Raising a lower bound a few pairs of Majorana operators at a time: one Si–C σ bond and one Si–H σ bond of silirane with its Si–H9 bond stretched to 2.90 Å

Silirane (C₂H₆Si, SMILES C1C[SiH2]1, with its heavy atoms numbered from the left), with its Si–H9 bond stretched from 1.45 to 2.90 Å. Bond lengths in Å: C2–Si 1.88. We keep 4 electrons in 4 atom-centred combinations of RHF/cc-pVDZ orbitals, and freeze the other 28. They are 1 = sp(C2→Si), 2 = sp(Si→C2), 3 = sp(Si→H9), 4 = s(H9).

Let a_p and b_p remove an up and a down electron from orbital p, and E_pq = a_p†a_q + b_p†b_q. Then H = Σ h_pq E_pq + ½ Σ (pq|rs) (E_pq E_rs − δ_qr E_ps) is defined by these rounded integrals, with h_pq = h_qp and (pq|rs) = (qp|rs) = (rs|pq). Any others are set to zero. That can drop small repulsion integrals, apart from their mean field, which we add to h. With that and the rounding, this H is only a model of the active space. Energies are in millihartree.
h11 = −1255, h22 = −1137, h33 = −1117, h44 = −1019, h12 = −291, h13 = 21, h14 = 2, h23 = −100, h24 = 1, h34 = −57
(11|11) = 705, (11|22) = 367, (11|33) = 247, (11|44) = 143, (22|22) = 466, (22|33) = 349, (22|44) = 180, (33|33) = 418, (33|44) = 238, (44|44) = 586
(12|12) = 16, (13|13) = 3, (23|23) = 34, (34|34) = 7
(11|12) = 10, (11|13) = −16, (11|14) = −5, (11|23) = 7, (11|24) = 5, (11|34) = −13, (22|12) = 30, (22|13) = −4, (22|23) = 22, (22|24) = 3, (22|34) = −14, (33|13) = 4, (33|23) = 18, (33|24) = −3, (44|23) = 7, (44|24) = −3, (44|34) = −7
(12|23) = 3, (13|23) = −4, (23|24) = −4

Number the spin orbitals so that c_p = a_p and c_(p+4) = b_p. Take the Majorana operators x_j = c_j† + c_j and w_j = c_j† − c_j, the second without its usual factor of i, to keep everything real. They all anticommute, and x_j† = x_j, w_j† = −w_j, x_j² = 1 and w_j² = −1. The occupation of spin orbital j is (1 − x_j w_j)/2. Then H is the average of this sum and its image under the exchange of up and down, j ↔ j + 4:
−2490.25 + 155 x1w1 + 269 x1w2 − 9.5 x1w3 + 0.5 x1w4 − 269 w1x2 + 9.5 w1x3 − 0.5 w1x4 + 33 x2w2 + 66 x2w3 − 3 x2w4 − 66 w2x3 + 3 w2x4 + 96 x3w3 + 85.5 x3w4 − 85.5 w3x4 + 168.5 x4w4 + 175.5 x1w1x2w2 + 3.5 x1w1x2w3 + 2.5 x1w1x2w4 − 3.5 x1w1w2x3 − 2.5 x1w1w2x4 + 122 x1w1x3w3 − 6.5 x1w1x3w4 + 6.5 x1w1w3x4 + 71.5 x1w1x4w4 + 176.25 x1w1x5w5 + 5 x1w2x5w5 − 8 x1w3x5w5 − 2.5 x1w4x5w5 − 5 w1x2x5w5 + 8 w1x3x5w5 + 2.5 w1x4x5w5 + 183.5 x1w1x6w6 + 3.5 x1w1x6w7 + 2.5 x1w1x6w8 − 3.5 x1w1w6x7 − 2.5 x1w1w6x8 + 123.5 x1w1x7w7 − 6.5 x1w1x7w8 + 6.5 x1w1w7x8 + 71.5 x1w1x8w8 − 3.5 x1x2w2w3 + 2 x1w2x3w3 + 4 x1w2x5w6 − 8 x1w2w5x6 + 15 x1w2x6w6 + 1.5 x1w2x6w7 − 1.5 x1w2w6x7 + 0.75 x1w3x5w7 − 1.5 x1w3w5x7 − 2 x1w3x6w6 − 2 x1w3x6w7 + 2 x1w3w6x7 + 2 x1w3x7w7 + 3.5 w1x2w2x3 − 2 w1x2x3w3 + 4 w1x2w5x6 − 15 w1x2x6w6 − 1.5 w1x2x6w7 + 1.5 w1x2w6x7 + 0.75 w1x3w5x7 + 2 w1x3x6w6 + 2 w1x3x6w7 − 2 w1x3w6x7 − 2 w1x3x7w7 + 157.5 x2w2x3w3 − 5 x2w2x3w4 + 5 x2w2w3x4 + 90 x2w2x4w4 + 116.5 x2w2x6w6 + 11 x2w3x6w6 + 1.5 x2w4x6w6 − 11 w2x3x6w6 − 1.5 w2x4x6w6 + 174.5 x2w2x7w7 − 7 x2w2x7w8 + 7 x2w2w7x8 + 90 x2w2x8w8 − 1.5 x2x3w3w4 + 3.5 x2w3x4w4 + 8.5 x2w3x6w7 − 2 x2w4x6w7 − 17 x2w3w6x7 + 2 w2x4x6w7 + 9 x2w3x7w7 + 3.5 x2w3x8w8 + 2 x2w4w6x7 − 1.5 x2w4x7w7 − 1.5 x2w4x8w8 + 1.5 w2x3w3x4 − 3.5 w2x3x4w4 + 8.5 w2x3w6x7 − 2 w2x4w6x7 − 9 w2x3x7w7 − 3.5 w2x3x8w8 + 1.5 w2x4x7w7 + 1.5 w2x4x8w8 + 115.5 x3w3x4w4 + 104.5 x3w3x7w7 + 119 x3w3x8w8 + 1.75 x3w4x7w8 − 3.5 x3w4w7x8 − 3.5 x3w4x8w8 + 1.75 w3x4w7x8 + 3.5 w3x4x8w8 + 146.5 x4w4x8w8

E₀ is the lowest energy of this finite-basis H for N↑ = 2 up and N↓ = 2 down electrons. ⟨H⟩ is linear in the moments, the expectation values of products of Majorana operators. As H is real, we can take the state to be real. Then products that are minus their own adjoint have moment zero, and so do those that change N↑ by an odd number. We also average the state over the exchange, so that images have the same moment. Minimizing ⟨H⟩ over all values of the moments that meet a chosen set of necessary conditions is a semidefinite program, and gives a lower bound (the moment or sum-of-squares hierarchy, or bootstrap).

The conditions that we impose are:
- Box bounds: every moment is within ±1.
- The square O†O has ⟨O†O⟩ ≥ 0 for every real combination O of the operators in a chosen basis, so that their moment matrix ⟨A†B⟩ is positive semidefinite. The basis can hold 1 and any product of two Majorana operators. The matrix has two blocks: mixed, for those that change N↑ by one, and same-spin, for the others. A moment enters the program when it first appears in H or in a condition, so a larger basis can bring new unknowns. So we test a candidate on the known part of its matrix, leaving out the operators whose products with it are new moments.
- Sum rules: ⟨(2N↑ − 4)P⟩ = ⟨(2N↓ − 4)P⟩ = 0 for every operator P that the basis can hold, where 2N↑ = 4 − x1w1 − x2w2 − x3w3 − x4w4 and 2N↓ = 4 − x5w5 − x6w6 − x7w7 − x8w8.

This H is small enough to diagonalize, so we do that first. To make a trial state, we take the main kets of the exact lowest state, and optimize and round their amplitudes. This trial state, which we don't normalize, gives an upper bound. Its kets give the occupations of the spin orbitals, whose creators stand in that order.
ψ = 50|10011010⟩ + 50|10101001⟩ + 49|10010110⟩ + 49|01101001⟩ + 48|01011010⟩ + 48|10100101⟩ + 31|01010110⟩ + 31|01011001⟩ + 31|01100101⟩ + 31|10010101⟩ + 30|10011001⟩ + 21|01010101⟩ + 20|10101010⟩ + 19|01101010⟩ + 19|10100110⟩ + 11|01100110⟩ + 7|10011100⟩ + 7|01011100⟩ + 7|11001001⟩ + 7|11000101⟩ + 6|00111010⟩ + 6|10100011⟩ + 4|00111001⟩ + 4|10010011⟩ + 3|00110110⟩ + 3|01100011⟩ + 2|00110101⟩ + 2|01010011⟩ + |01101100⟩ + |11000110⟩
Its energy is U ≈ −3548.332. By the gap we mean U minus the lower bound, and by a gain or loss a rise or fall of the lower bound. We also use E₀ to judge our progress and decide when to stop.

We start with these operators in the basis:
Block same-spin: all but x1x2, x1x3, x1x4, w1w2, w1w3, w1w4, x2x3, x2x4, w2w3, w2w4, x3x4, w3w4, x5x6, x5x7, x5x8, w5w6, w5w7, w5w8, x6x7, x6x8, w6w7, w6w8, x7x8 and w7w8
The bound is then −3754.7.

At each step we look for single operators or small groups that would rule out the current minimizer, and shortlist them, mainly by cheap estimates that use ψ. We try each candidate by solving again, and keep the one that raises the bound most per operator. Those that we show or work through are picked afterwards: the winner, and a sample that favours large gains and violations. Choices are made before rounding, and ties or very near ties are broken arbitrarily. Gains, losses and computed bounds follow from the rounded gaps, so a very small gain or loss shows as zero. Moments, matrix entries, weights and other diagnostics are each rounded from unrounded values, so they can disagree in the last digits, or show as zero when small. Numbers are computed in floating point unless they are called proved. Proved bounds are rounded outwards, and the windows between them come from the printed numbers. By the minimizer we mean the optimal moments, taken near their analytic centre if they aren't unique.

The dual solution is a certificate: it writes ⟨H⟩ as the bound plus nonnegative terms, such as weighted squares. A term's slack is its value in ψ, so the slacks add up to the gap and show where the bound, or ψ, falls short. In a tight certificate, an operator's square can therefore have a large weight only if the operator nearly annihilates ψ. A certificate's split into squares isn't unique, so squares that we quote in different places can come from different splits. If a square averages to −v at the minimizer, forcing it up to zero should raise the bound by about kv²/2, where k is its stiffness. A new operator often gains more than that, since it allows other squares too. One extra solve gives the stiffness of every square: 1/k = gᵀ(∇²Φ)⁻¹g, where g is the gradient of that average with respect to the independent moments, and Φ = −μ Σ log det is the interior-point solver's barrier, summed over the blocks and scalar inequalities, at the central path's point with μ = gap/200.

Step 1. The gap is 206.4. We try 29 candidates, and show 10.
The off-diagonal moments that lower the minimizer's energy most, relative to ψ, are ⟨x3w4⟩ = −0.98 (−0.79 in ψ; coefficient 85.5 in ⟨H⟩, counting every term with this moment), ⟨w3x4⟩ = 0.98 (0.79 in ψ; coefficient −85.5 in ⟨H⟩) and ⟨x2w3w6x7⟩ = 0.49 (−0.01 in ψ; coefficient −17 in ⟨H⟩).
add | lowest eigenvector of the enlarged matrix | eigenvalue −v | eigenvector's square in ψ | k | kv²/2 | gain
x1x2 | 0.6 x1x2 + 0.5 x1w1 − 0.5 x2w2 + 0.3 x5w5 + … | −0.68 | 0.40 | 850 | 197 | 94.3
x1x3 | 0.6 x1x3 + 0.4 x1w4 + 0.4 w2x3 − 0.2 w5x8 + … | −0.51 | 0.68 | 20 | 2.6 | 7.6
w1w2 | 0.6 w1w2 − 0.5 x1w1 + 0.5 x2w2 − 0.3 x5w5 + … | −0.68 | 0.40 | 850 | 197 | 94.3
x3x4 | 0.6 x3x4 + 0.5 x3w3 − 0.5 x4w4 + 0.3 x7w7 + … | −0.68 | 0.070 | 600 | 139 | 79.1
w3w4 | 0.6 w3w4 − 0.5 x3w3 + 0.5 x4w4 − 0.3 x7w7 + … | −0.68 | 0.070 | 600 | 139 | 79.1
x5x6 | 0.6 x5x6 + 0.5 x5w5 − 0.5 x6w6 + 0.3 x1w1 + … | −0.68 | 0.40 | 850 | 197 | 94.3
w5w6 | 0.6 w5w6 − 0.5 x5w5 + 0.5 x6w6 − 0.3 x1w1 + … | −0.68 | 0.40 | 850 | 197 | 94.3
x6x7 | 0.6 x6x7 + 0.4 x6w8 + 0.4 w5x7 − 0.3 w2x4 + … | −0.51 | 0.70 | 5.6 | 0.7 | 2.8
w7w8 | 0.6 w7w8 − 0.5 x7w7 + 0.5 x8w8 − 0.3 x3w3 + … | −0.68 | 0.070 | 600 | 139 | 79.1
x1w5, w1x5, x2x5 | 0.7 w1x5 + 0.5 x2x5 + 0.5 x1w5 | −0.36 | 0.21 | 2000 | 130 | 53.9
We keep x1x2. To see why x1x2 and x2w2 go together, note that x1x2|01101001⟩ = x2w2|10101001⟩. These kets have amplitudes 49 and 50 in ψ, so they cancel in x1x2 − 0.98 x2w2. Its square averages to 0.089 in ψ, against 1.0 for x1x2 alone. The new certificate has x1x2 in the square of x2w2 − x1x2 + 0.95 x3w3 − 0.12 x1w3 + …, with weight 241, and its cross terms with x1x2 supply 59 of the coefficient 66 of ⟨x2w3⟩ in ⟨H⟩.

Step 2. The gap is 112.1. We try 27 candidates, and show 9.
Terms with most slack, taking at most one from each block: the square of x8w8 + 0.93 x4w4 − 0.13 x3w3 + 0.43 + … with weight 58 has 54.
Off the diagonal, the energy is lowered most by ⟨x3w4⟩ = −0.97 (−0.79 in ψ; coefficient 85.5 in ⟨H⟩), ⟨w3x4⟩ = 0.97 (0.79 in ψ; coefficient −85.5 in ⟨H⟩), ⟨x2w3w6x7⟩ = 0.46 (−0.01 in ψ; coefficient −17 in ⟨H⟩) and ⟨x2w3⟩ = −0.21 (−0.12 in ψ; coefficient 66 in ⟨H⟩).
The minimizer has ⟨x3w3x7w7⟩ = −0.98 (−0.55 in ψ) and ⟨x3w4⟩ = −0.97 (−0.79 in ψ; coefficient 85.5 in ⟨H⟩). For O = x3w3 − 0.7 w3w4 + 0.7 x7w7,
⟨O†O⟩ = 1.98 + 1.4⟨x3w4⟩ + 1.4⟨x3w3x7w7⟩ = 1.98 − 1.36 − 1.37 = −0.75, against 0.11 in ψ.
Adding w3w4 would give the enlarged matrix the lowest eigenvalue −0.68, whose eigenvector's square has stiffness 530, which suggests a gain of 123, except that a gain can't exceed the gap. It gains 76.9.
Other candidates:
add | eigenvector | −v | in ψ | k | kv²/2 | gain
x1x3 | 0.6 x1x3 + 0.4 w2x3 + 0.4 x1w4 − 0.3 x6w7 + … | −0.48 | 0.69 | 22 | 2.5 | 7.0
x1x4 | 0.6 x1x4 + 0.5 x1w3 + 0.4 w2x4 + 0.4 x5w7 + … | −0.64 | 0.57 | 6.5 | 1.3 | 6.7
w1w2 | 0.6 w1w2 + 0.3 w1x3 + 0.3 w5x7 + 0.3 x5w7 + … | −0.19 | 0.69 | 6.5 | 0.1 | 1.5
x3x4 | 0.6 x3x4 + 0.5 x3w3 − 0.5 x4w4 + 0.3 x7w7 + … | −0.68 | 0.080 | 610 | 141 | 76.7
x6x7 | 0.6 x6x7 + 0.5 w5x7 + 0.5 x6w8 + 0.4 w1x3 + … | −0.64 | 0.60 | 4.0 | 0.8 | 3.6
x7x8 | 0.6 x7x8 + 0.5 x7w7 − 0.5 x8w8 + 0.3 x3w3 + … | −0.68 | 0.080 | 610 | 141 | 76.7
w7w8 | 0.6 w7w8 − 0.5 x7w7 + 0.5 x8w8 − 0.3 x3w3 + … | −0.68 | 0.081 | 530 | 123 | 76.9
x1w7, x1x8, w3x5 | 0.7 x1w7 + 0.5 x1x8 + 0.5 w3x5 | −0.36 | 0.43 | 19 | 1.2 | 1.8
We keep w3w4. Note that w3w4|01011001⟩ = −x4w4|01101001⟩. These kets have amplitudes 31 and 49 in ψ, so they cancel in w3w4 + 0.63 x4w4. Its square averages to 0.40 in ψ, against 1.0 for w3w4 alone. The new certificate has w3w4 in the square of x4w4 + 0.81 w3w4 + 0.66 x8w8 + 0.09 x2w4 + …, with weight 86, and its cross terms with w3w4 supply 12 of the coefficient 66 of ⟨x2w3⟩ in ⟨H⟩.

Step 3. The gap is 35.2. We try 25 candidates, and show 8.
Off the diagonal, the energy is lowered most by ⟨x2w3⟩ = −0.25 (−0.12 in ψ; coefficient 66 in ⟨H⟩), ⟨w2x3⟩ = 0.25 (0.12 in ψ; coefficient −66 in ⟨H⟩), ⟨x2w3w6x7⟩ = 0.37 (−0.01 in ψ; coefficient −17 in ⟨H⟩) and ⟨x2w3x6w7⟩ = −0.43 (0.01 in ψ; coefficient 8.5 in ⟨H⟩).
The minimizer has ⟨x1w3x5w7⟩ = −0.90 (0.00 in ψ; coefficient 0.75 in ⟨H⟩) and ⟨x1w2⟩ = −0.93. For O = x1w7 + 0.7 w2w7 + 0.7 w3x5,
⟨O†O⟩ = 1.98 + 1.4⟨x1w2⟩ + 1.4⟨x1w3x5w7⟩ = 1.98 − 1.30 − 1.26 = −0.58, against 0.64 in ψ.
Adding x1w7, w2w7 and w3x5 would give eigenvalue −0.30 and stiffness 43, so we expect 1.9. They gain 1.4.
Other candidates:
add | eigenvector | −v | in ψ | k | kv²/2 | gain
x1x3 | 0.5 x1x3 + 0.5 w2x3 + 0.3 w6x7 + 0.2 x1w4 + … | −0.41 | 0.66 | 15 | 1.3 | 6.8
w1w2 | 0.6 w1w2 + 0.4 w1x3 + 0.3 x5w7 + 0.3 x1w3 + … | −0.18 | 0.49 | 7.6 | 0.1 | 2.7
w1w3 | 0.5 w1w3 + 0.5 x2w3 + 0.3 w1x4 − 0.3 w6x7 + … | −0.40 | 0.67 | 14 | 1.1 | 6.0
x2x3 | 0.5 x2x3 + 0.5 w1x3 + 0.4 w5x7 + 0.3 x2w4 + … | −0.51 | 0.55 | 3.2 | 0.4 | 5.1
x6x7 | 0.5 x6x7 + 0.5 w5x7 + 0.4 w1x3 + 0.3 x6w8 + … | −0.51 | 0.55 | 3.1 | 0.4 | 5.0
x7x8 | 0.5 x7x8 − 0.4 x8w8 + 0.3 x2w4 + 0.3 x7w7 + … | −0.13 | 0.42 | 14 | 0.1 | 1.6
x1x5, x1w6, w3w7 | 0.7 x1x5 + 0.5 x1w6 + 0.5 w3w7 | −0.30 | 0.31 | 43 | 1.9 | 1.4
We keep x1x3. Note that x1x3|01101001⟩ = −w2x3|10101001⟩. These kets have amplitudes 49 and 50 in ψ, so they cancel in x1x3 + 0.98 w2x3. Its square averages to 0.089 in ψ, against 1.0 for x1x3 alone. The new certificate has x1x3 in the square of x1x3 + 0.8 x1w2 + 0.78 w2x3 + 0.59 w1x2 + …, with weight 19, and its cross terms with x1x3 supply −30 of the coefficient −66 of ⟨w2x3⟩ in ⟨H⟩.

Step 4. The gap is 28.38. We try 23 candidates, and show 10.
Terms with most slack: the square of x1x3 + 0.91 w2x3 + 0.91 x4w4 − 0.69 x2w3 + … with weight 11 has 11.
The minimizer has ⟨w1x3w5x7⟩ = −0.94 (0.00 in ψ; coefficient 0.75 in ⟨H⟩) and ⟨w1x2⟩ = 0.93. For O = w5x7 + 0.7 w1x3 + 0.7 x6x7,
⟨O†O⟩ = 1.98 + 1.4⟨w1x3w5x7⟩ − 1.4⟨w1x2⟩ = 1.98 − 1.32 − 1.30 = −0.64, against 0.64 in ψ.
Adding x6x7 would bring in the new moments ⟨x1x2x6x7⟩, ⟨x1x3x6x7⟩ and ⟨x2x3w7w8⟩, and give eigenvalue −0.54 and stiffness 4.5, so we expect 0.66. It gains 4.15.
Other candidates:
add | eigenvector | −v | in ψ | k | kv²/2 | gain
w1w2 | 0.6 w1w2 + 0.3 w1x3 + 0.3 w5x7 + 0.3 x5w7 + … | −0.19 | 0.63 | 8.9 | 0.16 | 2.26
w1w3 | 0.6 x2w3 + 0.5 w1w3 + 0.4 x6w7 + 0.2 w1x4 + … | −0.47 | 0.49 | 13 | 1.4 | 5.10
x2x3 | 0.5 x2x3 + 0.5 w1x3 + 0.4 x2w4 + 0.4 w5x7 + … | −0.54 | 0.60 | 4.6 | 0.67 | 4.32
w2w3 | 0.6 x1w3 + 0.5 w2w3 + 0.5 x5w7 + 0.2 w2x4 + … | −0.41 | 0.37 | 26 | 2.2 | 6.38
x3x4 | 0.6 x3x4 + 0.4 x6w8 + 0.3 x2w4 + 0.3 w3w4 + … | −0.17 | 0.61 | 11 | 0.16 | 1.82
w6w7 | 0.6 x5w7 + 0.5 w6w7 + 0.5 x1w3 + 0.2 w6x8 + … | −0.41 | 0.37 | 26 | 2.2 | 5.71
w6w8 | 0.5 w6w8 + 0.5 x5w8 − 0.3 x6w8 + 0.3 w2x3 + … | −0.14 | 0.46 | 11 | 0.11 | 0.50
x1x5, x1w6, w3w7 | 0.7 x1x5 + 0.5 x1w6 + 0.5 w3w7 | −0.29 | 0.32 | 33 | 1.4 | 1.40
x1w7, w3x5, w3w6 | 0.7 w3x5 + 0.5 w3w6 + 0.5 x1w7 | −0.29 | 0.32 | 33 | 1.4 | 1.40
We keep w2w3. Note that w2w3|01101001⟩ = −x1w3|10101001⟩. These kets have amplitudes 49 and 50 in ψ, so they cancel in w2w3 + 0.98 x1w3. Its square averages to 0.089 in ψ, against 1.0 for w2w3 alone. The new certificate has w2w3 in the square of x3w3 + 0.88 x4w4 + 0.42 x7w7 + 0.41 w2w3 + 0.23 x1w3 + …, with weight 80, and its cross terms with w2w3 supply all of the coefficient −66 of ⟨w2x3⟩ in ⟨H⟩.

Step 5. The gap is 22.00. We try 21 candidates, and show 6.
Off the diagonal, the energy is lowered most by ⟨x2w3x6w7⟩ = −0.91 (0.01 in ψ; coefficient 8.5 in ⟨H⟩), ⟨x2w3⟩ = −0.17 (−0.12 in ψ; coefficient 66 in ⟨H⟩) and ⟨w2x3⟩ = 0.17 (0.12 in ψ; coefficient −66 in ⟨H⟩).
The minimizer has ⟨x2w3x6w7⟩ = −0.91 (0.01 in ψ; coefficient 8.5 in ⟨H⟩) and ⟨w1x2⟩ = 0.94. For O = x6w7 + 0.7 x2w3 + 0.7 w5w7,
⟨O†O⟩ = 1.98 + 1.4⟨x2w3x6w7⟩ − 1.4⟨w1x2⟩ = 1.98 − 1.27 − 1.32 = −0.61, against 0.66 in ψ.
Adding w5w7 would bring in 4 new moments, and give eigenvalue −0.47 and stiffness 10, so we expect 1.1. It gains 4.41.
Other candidates:
add | eigenvector | −v | in ψ | k | kv²/2 | gain
w1w3 | 0.6 x2w3 + 0.5 w1w3 + 0.5 x6w7 + 0.2 w1x4 + … | −0.47 | 0.48 | 10 | 1.1 | 5.04
x2x3 | 0.5 x2x3 + 0.5 w1x3 + 0.4 x2w4 + 0.4 w5x7 + … | −0.54 | 0.62 | 3.0 | 0.44 | 2.63
x6x7 | 0.5 x6x7 + 0.5 w5x7 + 0.4 w1x3 + 0.4 x6w8 + … | −0.54 | 0.62 | 3.0 | 0.44 | 2.07
x7x8 | 0.5 x7x8 + 0.4 x2w4 + 0.4 x6w8 − 0.4 x8w8 + … | −0.094 | 0.70 | 6.1 | 0.03 | 1.12
x2w7, w3w5, w3x6 | 0.7 w3x6 + 0.5 w3w5 + 0.5 x2w7 | −0.31 | 0.32 | 47 | 2.3 | 1.71
We keep w1w3. Note that w1w3|01101001⟩ = −x2w3|10101001⟩. These kets have amplitudes 49 and 50 in ψ, so they cancel in w1w3 + 0.98 x2w3. Its square averages to 0.089 in ψ, against 1.0 for w1w3 alone. The new certificate has w1w3 in the square of x2w3 − 0.99 w2x3 − 0.95 x1x3 + 0.9 w1w3 + …, with weight 13.

Step 6. The gap is 16.96. We try 19 candidates, and show 7.
The minimizer has ⟨w1x3w5x7⟩ = −0.95 (0.00 in ψ; coefficient 0.75 in ⟨H⟩) and ⟨w1x2⟩ = 0.93. For O = w5x7 + 0.7 w1x3 + 0.7 x6x7,
⟨O†O⟩ = 1.98 + 1.4⟨w1x3w5x7⟩ − 1.4⟨w1x2⟩ = 1.98 − 1.33 − 1.30 = −0.65, against 0.64 in ψ.
Adding x6x7 would bring in 5 new moments, and give eigenvalue −0.52 and stiffness 4.5, so we expect 0.61. It gains 2.26.
Other candidates:
add | eigenvector | −v | in ψ | k | kv²/2 | gain
w1w2 | 0.6 w1w2 + 0.4 w1x3 + 0.4 w5x7 + 0.3 x2w2 + … | −0.12 | 0.72 | 10 | 0.07 | 1.47
x2x3 | 0.5 w1x3 + 0.5 x2x3 + 0.4 w5x7 + 0.4 x2w4 + … | −0.52 | 0.58 | 4.5 | 0.61 | 3.11
x2x4 | 0.5 w1x4 + 0.5 x2x4 − 0.3 w6x7 + 0.3 x5w8 + … | −0.091 | 0.14 | 6.0 | 0.02 | 0.07
w1w5, x2w5, x3x7 | 0.7 w1w5 + 0.5 x3x7 + 0.5 x2w5 | −0.33 | 0.33 | 11 | 0.60 | 0.59
w1x7, x2x7, x3w5 | 0.7 w1x7 + 0.5 x3w5 + 0.5 x2x7 | −0.33 | 0.33 | 11 | 0.60 | 0.59
w1x7, x3w5, x3x6 | 0.7 x3w5 + 0.5 w1x7 + 0.5 x3x6 | −0.33 | 0.33 | 11 | 0.60 | 0.59
We keep x2x3.

Step 7. The gap is 13.85. We try 12 candidates, and show 7.
Terms with most slack: the square of x4w4 + 0.73 x8w8 + 0.51 w3w4 + 0.52 + … with weight 31 has 6.1.
Off the diagonal, the energy is lowered most by ⟨x3w4w7x8⟩ = −0.12 (−0.96 in ψ; coefficient −3.5 in ⟨H⟩), ⟨x2w3⟩ = −0.148 (−0.118 in ψ; coefficient 66 in ⟨H⟩), ⟨w2x3⟩ = 0.148 (0.118 in ψ; coefficient −66 in ⟨H⟩) and ⟨x2w3x6w7⟩ = −0.20 (0.01 in ψ; coefficient 8.5 in ⟨H⟩).
The minimizer has ⟨x1w4w5x8⟩ = −0.30 (−0.01 in ψ; coefficient 0 in ⟨H⟩), ⟨x1w2⟩ = −0.936, ⟨x1w4x6w7⟩ = 0.06 and ⟨w1x2w3x4⟩ = 0.72. For O = x5w8 + 0.9 w6w8 + 0.6 w1x4 − 0.5 x2w3,
⟨O†O⟩ = 2.42 + 1.8⟨x1w2⟩ + 1.2⟨x1w4w5x8⟩ − ⟨x1w4x6w7⟩ − 0.6⟨w1x2w3x4⟩ = 2.420 − 1.685 − 0.360 − 0.060 − 0.432 = −0.117, against 0.24 in ψ.
Adding w6w8 would bring in 6 new moments, and give eigenvalue −0.11 and stiffness 4.6, so we expect 0.03. It gains 0.02. The new minimizer satisfies this square mainly by moving ⟨x1w4w5x8⟩ from −0.30 to 0.05.
Other candidates:
add | eigenvector | −v | in ψ | k | kv²/2 | gain
w1w2 | 0.6 w1w2 + 0.3 x2w2 + 0.3 x1w3 − 0.3 x1w1 + … | −0.021 | 0.063 | 36 | 0.01 | 0.57
w1w4 | 0.6 x2w4 + 0.5 w1w4 + 0.4 x6w8 + 0.2 w6x8 + … | −0.14 | 0.13 | 6.3 | 0.06 | 0.20
x3x4 | 0.5 x3x4 + 0.4 x2w4 + 0.4 x6w8 + 0.3 w2x4 + … | −0.043 | 0.12 | 22 | 0.02 | 0.50
x5x8 | 0.6 w6x8 + 0.5 x5x8 + 0.3 x1w4 + 0.2 x2w4 + … | −0.094 | 0.094 | 10 | 0.04 | 0.07
w5w8 | 0.6 x6w8 + 0.5 w5w8 + 0.4 x2w4 + 0.2 w2x4 + … | −0.13 | 0.12 | 6.9 | 0.06 | 0.09
x7x8 | 0.5 x7x8 − 0.4 x8w8 + 0.3 x2w4 + 0.3 x6w8 + … | −0.037 | 0.10 | 31 | 0.02 | 0.33
We keep w1w2. The new certificate has w1w2 in the square of x2w2 + 0.8 x3w3 + 0.76 x4w4 + 0.67 w1w2 + …, with weight 162, and its cross terms with w1w2 supply −217 of the coefficient −269 of ⟨w1x2⟩ in ⟨H⟩.

Step 8. The gap is 13.28. We try 10 candidates, and show 6.
add | eigenvector | −v | in ψ | k | kv²/2 | gain
w1w4 | 0.7 x2w4 + 0.5 w1w4 + 0.4 x6w8 − 0.2 w5x7 + … | −0.13 | 0.11 | 7.2 | 0.06 | 0.19
w2w4 | 0.6 x1w4 + 0.5 w2w4 + 0.4 w5x8 − 0.3 x6w7 + … | −0.12 | 0.10 | 5.5 | 0.04 | 0.12
x3x4 | 0.6 x3x4 + 0.3 x2w4 + 0.3 x6w8 + 0.3 w3w4 + … | −0.038 | 0.10 | 28 | 0.02 | 0.34
w5w8 | 0.7 x6w8 + 0.5 w5w8 + 0.4 x2w4 − 0.2 w1x3 + … | −0.12 | 0.11 | 8.0 | 0.06 | 0.07
w6w8 | 0.6 x5w8 + 0.5 w6w8 + 0.4 w1x4 − 0.3 x2w3 + … | −0.12 | 0.11 | 5.5 | 0.04 | 0.02
x7x8 | 0.5 x7x8 − 0.4 x8w8 + 0.3 x2w4 + 0.3 x6w8 + … | −0.033 | 0.10 | 31 | 0.02 | 0.30
We keep x3x4.

Step 9. The gap is 12.94. We try 8 candidates, and show 7.
Gains from some candidates: w1w4 → 0.05; x2x4 → 0.12; w2w4 → 0.12; x5x8 → 0.01; w5w8 → 0.01; x6x8 → 0.01; w6w8 → 0.01.
A larger group can help where its members can't. So when progress is slow, we may also add many of a block's operators at once, and repeatedly drop those that the certificate needs least. Of the groups along the way that are small enough for one step (never over 14) and keep over 15% of the gain that the pruning starts with, we take the one that gains most per operator. Blocks that lack fewer than four operators are left out. A dash means that the operators added gain too little to be worth pruning, or that pruning left no such group. In block mixed the pruning starts from only 40 of the missing operators.
block | missing operators | gain from all | group left by pruning | its gain | per operator
same-spin | 16 | 0.30 | w2w4, x5x7, w5w6, w5w7, w5w8, x6x8 | 0.20 | 0.033
mixed | 64 | 11.50 | x1x5, x1w5, w1x5, w1w5, w1x6, w2x5, w2w5, w2x6 | 1.61 | 0.20
We keep x1x5, x1w5, w1x5, w1w5, w1x6, w2x5, w2w5 and w2x6.

Step 10. The gap is 11.33. We try 48 candidates, and show 5.
Gains from some candidates: w2w4 → 0.11; x5x6 → 0.03; x1x6 → 0.31; x2w7 → 0.03; x3w5, x3x8 and w4x8 → 0.11.
We again add many operators at once and prune them. In block mixed the pruning starts from only 40 of the missing operators.
block | missing operators | gain from all | group left by pruning | its gain | per operator
same-spin | 16 | 0.34 | – | – | –
mixed | 56 | 9.89 | x3x7, x3w7, x3w8, x4w7, x4x8, x4w8, w4w8 | 4.64 | 0.66
We keep x3x7, x3w7, x3w8, x4w7, x4x8, x4w8 and w4w8.

At step 7 we also tried adding many operators at once and pruning them, but got no better small group. With 23 operators added, the bound is −3555.02 and the gap is 6.69. We stop here to keep the program small.

Gains from completing one block: same-spin → 2.54; mixed → 5.25.
Putting every allowed operator into the basis would leave a gap of 0.975.

To see which of the first 9 choices still matter, we take each out of the final basis in turn:
operators | gain when added | loss if removed now
x1x2 | 94.3 | 1.09
w3w4 | 76.9 | 0.14
x1x3 | 6.8 | 3.93
w2w3 | 6.38 | 2.00
w1w3 | 5.04 | 4.21
x2x3 | 3.11 | 1.61
w1w2 | 0.57 | 1.01
x3x4 | 0.34 | 0.11
x1x5, x1w5, w1x5, w1w5, w1x6, w2x5, w2w5, w2x6 | 1.61 | 1.71

The sum-of-squares certificate for the conditions that we chose, rounded to rational numbers and verified in exact arithmetic, proves E₀ ≥ −3555.03. These are some of its main squares:
weight | operator | slack
200 | x2w2 + 0.66 x3w3 + 0.6 x4w4 − 0.52 x1x2 + … | 0.5
86 | x4w4 + 0.84 x3w3 + 0.41 x8w8 + 0.26 x7w7 + … | 0.8
57 | w4w8 + 0.94 x4x8 + 0.6 x3w8 + 0.38 x4w7 + … | 0.6
20 | w2w5 + 0.68 x1w5 + 0.65 w1w5 + 0.57 x1x5 + … | 0.2
17 | x3w3 + 0.64 x7w7 + 0.38 x3x4 − 0.36 w3w4 + … | 0.4
14 | x1x3 + 0.94 w2x3 − 0.86 x2w3 − 0.82 w1w3 + … | 2.6

With the trial state, we have proved −3555.03 ≤ E₀ ≤ −3548.33, a window of 6.70. Our earlier diagonalization gave E₀ ≈ −3548.81, so the lower bound is off by 6.22 and the upper by 0.48.